One electron in SiH₄¹⁷⁺, with neighbouring nuclei 0.8 bohr apart

Nuclei of charges 14, 1, 1, 1 and 1 are fixed with the last four 0.8 bohr from the first, in tetrahedral directions. In atomic units and in the continuum, an electron has h = −∇²/2 − Σ Zₖ/rₖ. Bound its lowest level E.

Final and intermediate bounds are rounded outwards (lower ones down, upper ones up), with their coefficients rounded in the safe direction and distances between nuclei down. Gaps come from the printed bounds.

1. The united atom. With kinetic shares 7/9, 1/18, 1/18, 1/18, 1/18, h is an average of atoms of charge 18, so E ≥ −18²/2 = −162.

2. A ball around each nucleus. For any vector field F, −∇² ≥ div F − F². Take F outward, of size Z(1 − x²) with x = r/a, in disjoint balls of radius a, and zero outside. In a ball that leaves the potential −W, with W ≤ Z²(1 − x²)²/2 + 2Zx/a + Σ Zₖ/(dₖ − ax), summed over the other nuclei at distances dₖ. That sum is convex, so it lies below its chord. The resulting quartic is convex for x ≥ 0.6, and below that x² − x⁴/2 ≥ 0.82x². Outside the balls the attraction is harmonic, so it peaks on a surface, where it's below W. Hence E ≥ −max W.
Nucleus 1, a = 0.56: the chord runs from 4/0.8 = 5 to 4/0.24 ≤ 16.67, so
W ≤ 103 + 61.67x − 196x² + 98x⁴ ≤ max(103 + 61.67²/(4·160.72), 66.67) ≤ 109.0.
Nuclei 2, 3, 4 and 5, a = 0.24: the chord runs from 14/0.8 + 3/1.306 ≤ 19.80 to 14/0.56 + 3/1.066 ≤ 27.82, so
W ≤ 20.3 + 16.36x − x² + x⁴/2 ≤ max(20.3 + 0.6·16.36 − 0.36·0.82, 36.16) ≤ 36.2.
So E ≥ −109.

3. A trial state. Put e^(−s) at nucleus 1, with s = 14r. Its kinetic energy is (1/2)·14², and its potential is 14·v(s), with v = 1/s − (1/s + 1)e^(−2s).
Charge 14 at the centre: v = 1.
Charge 4 at distance 0.8: s = 11.2 and v ≥ 0.089285.
So E ≤ (1/2)·14² − 14·(14 + 4·0.089285) ≤ −102.9.

Result: −109 ≤ E ≤ −102.9. Relative to the trial state's total binding, 102.9, the gaps are 57.4% (united atom) and 5.9% (balls). The nuclei repel by 56/0.8 + 6/(0.8√(8/3)) ≥ 74.5, so the total is at least −34.5, above the −98 of separated nuclei.

Second case. Nuclei of charges 14, 1, 1, 1 and 1 are fixed with the last four 1.65 bohr from the first, in tetrahedral directions.

1. The united atom. As in the last case.

2. A ball around each nucleus.
Nucleus 1, a = 1.0725: the chord runs from 4/1.65 ≤ 2.425 to 4/0.5775 ≤ 6.927, so
W ≤ 100.425 + 30.61x − 196x² + 98x⁴ ≤ max(100.425 + 30.61²/(4·160.72), 33.035) ≤ 101.9.
Nuclei 2, 3, 4 and 5, a = 0.5775: the chord runs from 14/1.65 + 3/2.694 ≤ 9.599 to 14/1.0725 + 3/2.1165 ≤ 14.48, so
W ≤ 10.099 + 8.345x − x² + x⁴/2 ≤ max(10.099 + 0.6·8.345 − 0.36·0.82, 17.944) ≤ 18.0.
So E ≥ −101.9.

3. A trial state. Put e^(−s) at nucleus 1, with s = 14r. Its kinetic energy is (1/2)·14², and its potential is 14·v(s), with v = 1/s − (1/s + 1)e^(−2s).
Charge 14 at the centre: v = 1.
Charge 4 at distance 1.65: s = 23.1 and v ≥ 0.043290.
So E ≤ (1/2)·14² − 14·(14 + 4·0.043290) ≤ −100.4.

Result: −101.9 ≤ E ≤ −100.4. Relative to the trial state's total binding, 100.4, the gaps are 61.4% (united atom) and 1.5% (balls). The nuclei repel by 56/1.65 + 6/(1.65√(8/3)) ≥ 36.1, so the total is at least −65.8, above the −98 of separated nuclei.

Third case. Nuclei of charges 14, 1, 1, 1 and 1 are fixed with the last four 2 bohr from the first, in tetrahedral directions.

1. The united atom. As in the last case.

2. A ball around each nucleus.
Nucleus 1, a = 1.4: the chord runs from 4/2 = 2 to 4/0.6 ≤ 6.667, so
W ≤ 100 + 24.67x − 196x² + 98x⁴ ≤ max(100 + 24.67²/(4·160.72), 26.67) ≤ 100.95.
Nuclei 2, 3, 4 and 5, a = 0.6: the chord runs from 14/2 + 3/3.265 ≤ 7.919 to 14/1.4 + 3/2.665 ≤ 11.13, so
W ≤ 8.419 + 6.545x − x² + x⁴/2 ≤ max(8.419 + 0.6·6.545 − 0.36·0.82, 14.464) ≤ 14.47.
So E ≥ −100.95.

3. A trial state. Put e^(−s) at nucleus 1, with s = 14r. Its kinetic energy is (1/2)·14², and its potential is 14·v(s), with v = 1/s − (1/s + 1)e^(−2s).
Charge 14 at the centre: v = 1.
Charge 4 at distance 2: s = 28 and v ≥ 0.035714.
So E ≤ (1/2)·14² − 14·(14 + 4·0.035714) ≤ −99.99.

Result: −100.95 ≤ E ≤ −99.99. Relative to the trial state's total binding, 99.99, the gaps are 62.0% (united atom) and 0.96% (balls). The nuclei repel by 56/2 + 6/(2√(8/3)) ≥ 29.83, so the total is at least −71.12, above the −98 of separated nuclei.